The hyperfine ground state of a colour centre with 10 nuclei

A spin 1/2, S₁, has H = Σ A S₁·I (model values, MHz) with 3 × ¹³C (I = 1/2, A = 30), 1 × ¹³C (I = 1/2, A = 20), 3 × ¹³C (I = 1/2, A = 15), 1 × ¹³C (I = 1/2, A = 10), 1 × ¹³C (I = 1/2, A = 5) and 1 × ¹⁵N (I = 1/2, A = −40). Bound the lowest energy E₀.

Bounds are rounded outwards (lower ones down, upper ones up), term by term in the sums for δ. Errors come from the printed bounds.

E₀ is at least the sum of the minima of H's parts, and for spins a ≤ b a dot product lies between −a(b+1) and ab. Nucleus by nucleus, E₀ ≥ −3×30×(1/2)×(1/2 + 1) − 20×(1/2)×(1/2 + 1) − 3×15×(1/2)×(1/2 + 1) − 10×(1/2)×(1/2 + 1) − 5×(1/2)×(1/2 + 1) − 40×(1/2)×(1/2) = −137.5.

Call the groups' total spins S₂ to S₇. A star of bonds has no sign problem, so by Perron–Frobenius the ground state has each at its largest size, K = 3×1/2 = 3/2 for S₂, 1/2 for S₃, 3×1/2 = 3/2 for S₄, 1/2 for S₅, 1/2 for S₆ and 1/2 for S₇. Lieb–Mattis gives its total spin, S = |3/2 + 1/2 + 3/2 + 1/2 + 1/2 − 1/2 − 1/2| = 7/2. The collinear state gives E₀ ≤ −(1/2)×(30×3/2 + 20×1/2 + 15×3/2 + 10×1/2 + 5×1/2 + 40×1/2) = −52.5, and group by group E₀ ≥ −30×(1/2)×(3/2 + 1) − 20×(1/2)×(1/2 + 1) − 15×(1/2)×(3/2 + 1) − 10×(1/2)×(1/2 + 1) − 5×(1/2)×(1/2 + 1) − 40×(1/2)×(1/2) = −92.5.

Slice the couplings into nested layers, each with one coupling to a sum of spins S(…):
  10 S₁·S₂ ≥ −10×(1/2)×(3/2 + 1) = −12.5
  5 S₁·S(2,3) ≥ −5×(1/2)×(2 + 1) = −7.5
  5 S₁·S(2,3,4) ≥ −5×(1/2)×(7/2 + 1) = −11.25
  5 S₁·S(2,3,4,5) ≥ −5×(1/2)×(4 + 1) = −12.5
  5 S₁·S(2…6) ≥ −5×(1/2)×(9/2 + 1) = −13.75
  −40 S₁·S₇ ≥ −40×(1/2)×(1/2) = −10
So E₀ ≥ −67.5.

The negative couplings give at least −10, and the positive ones can be treated better. For spin 1/2 and A > 0 the ground state has every group up and the central spin down, mixed with single flip-flops. Its energy is −ΣAK/2 − δ, where the secular equation reads δ = Σ A²K/(2ΣAK + 2δ − A). Here 2ΣAK = 170 and A²K = 30²×3/2 = 1350, 20²×1/2 = 200, 15²×3/2 = 337.5, 10²×1/2 = 50, 5²×1/2 = 12.5. The right side falls with δ, so upper and lower bounds alternate, starting from half the largest A:
  δ ≤ 15 gives δ ≥ 1350/170 + 200/180 + 337.5/185 + 50/190 + 12.5/195 ≥ 7.94 + 1.11 + 1.82 + 0.26 + 0.06 = 11.19
  δ ≥ 11.19 gives δ ≤ 1350/162.38 + 200/172.38 + 337.5/177.38 + 50/182.38 + 12.5/187.38 ≤ 8.32 + 1.17 + 1.91 + 0.28 + 0.07 = 11.75
  δ ≤ 11.75 gives δ ≥ 1350/163.5 + 200/173.5 + 337.5/178.5 + 50/183.5 + 12.5/188.5 ≥ 8.256 + 1.152 + 1.89 + 0.272 + 0.066 = 11.636
  δ ≥ 11.636 gives δ ≤ 1350/163.272 + 200/173.272 + 337.5/178.272 + 50/183.272 + 12.5/188.272 ≤ 8.269 + 1.155 + 1.894 + 0.273 + 0.067 = 11.658
So E₀ ≥ −10 − (170/4 + 11.658) = −64.158.

From above, couple spins of sizes a and b to c (a ⊗ b → c), step by step. In a coupled state Sᵢ acts as gᵢS(X) (projection theorem), with g = 1 at first. Joining X to Y adds the energy G times the product S(X)·S(Y), where G = Σ A gᵢgⱼ over the bonds between them:
  Align S(1,7) to 1: g = 1/2, inner bonds −40×0.25 = −10.
  Align S(2,3,4) to 7/2: g = 1/7 for spin 1/2 and 3/7 for spin 3/2.
  Align S(5,6) to 1: g = 1/2.
  S(1,7) with S(2,3,4), 1 ⊗ 7/2 → 5/2: product (8.75 − 2 − 15.75)/2 = −4.5, G = 30×(3/7)×(1/2) + 20×(1/7)×(1/2) + 15×(3/7)×(1/2) = 155/14, energy −1395/28; g scales by (2 − 4.5)/8.75 = −2/7 and 9/7.
  S(1,2,3,4,7) with S(5,6), 5/2 ⊗ 1 → 7/2: product (15.75 − 8.75 − 2)/2 = 2.5, G = 10×(−1/7)×(1/2) + 5×(−1/7)×(1/2) = −15/14, energy −75/28.
So E₀ ≤ −10 − 1395/28 − 75/28 = −62.5, with S = 7/2.

Diagonalizing 23 states certifies −63.997 ≤ E₀ ≤ −63.996 MHz. Measured from the upper end, and relative to the 11.496 that it gains below the collinear state, the errors are 639% for nuclei, 248% for groups, 30% for layers, 1.4% for δ and 13% for the coupled state. At total Sᶻ = 7/2, ⟨Sᶻ⟩ ≈ −0.366 for S₁, 1.337 for S₂, 0.471 for S₃, 1.446 for S₄, 0.491 for S₅, 0.497 for S₆ and −0.376 for S₇.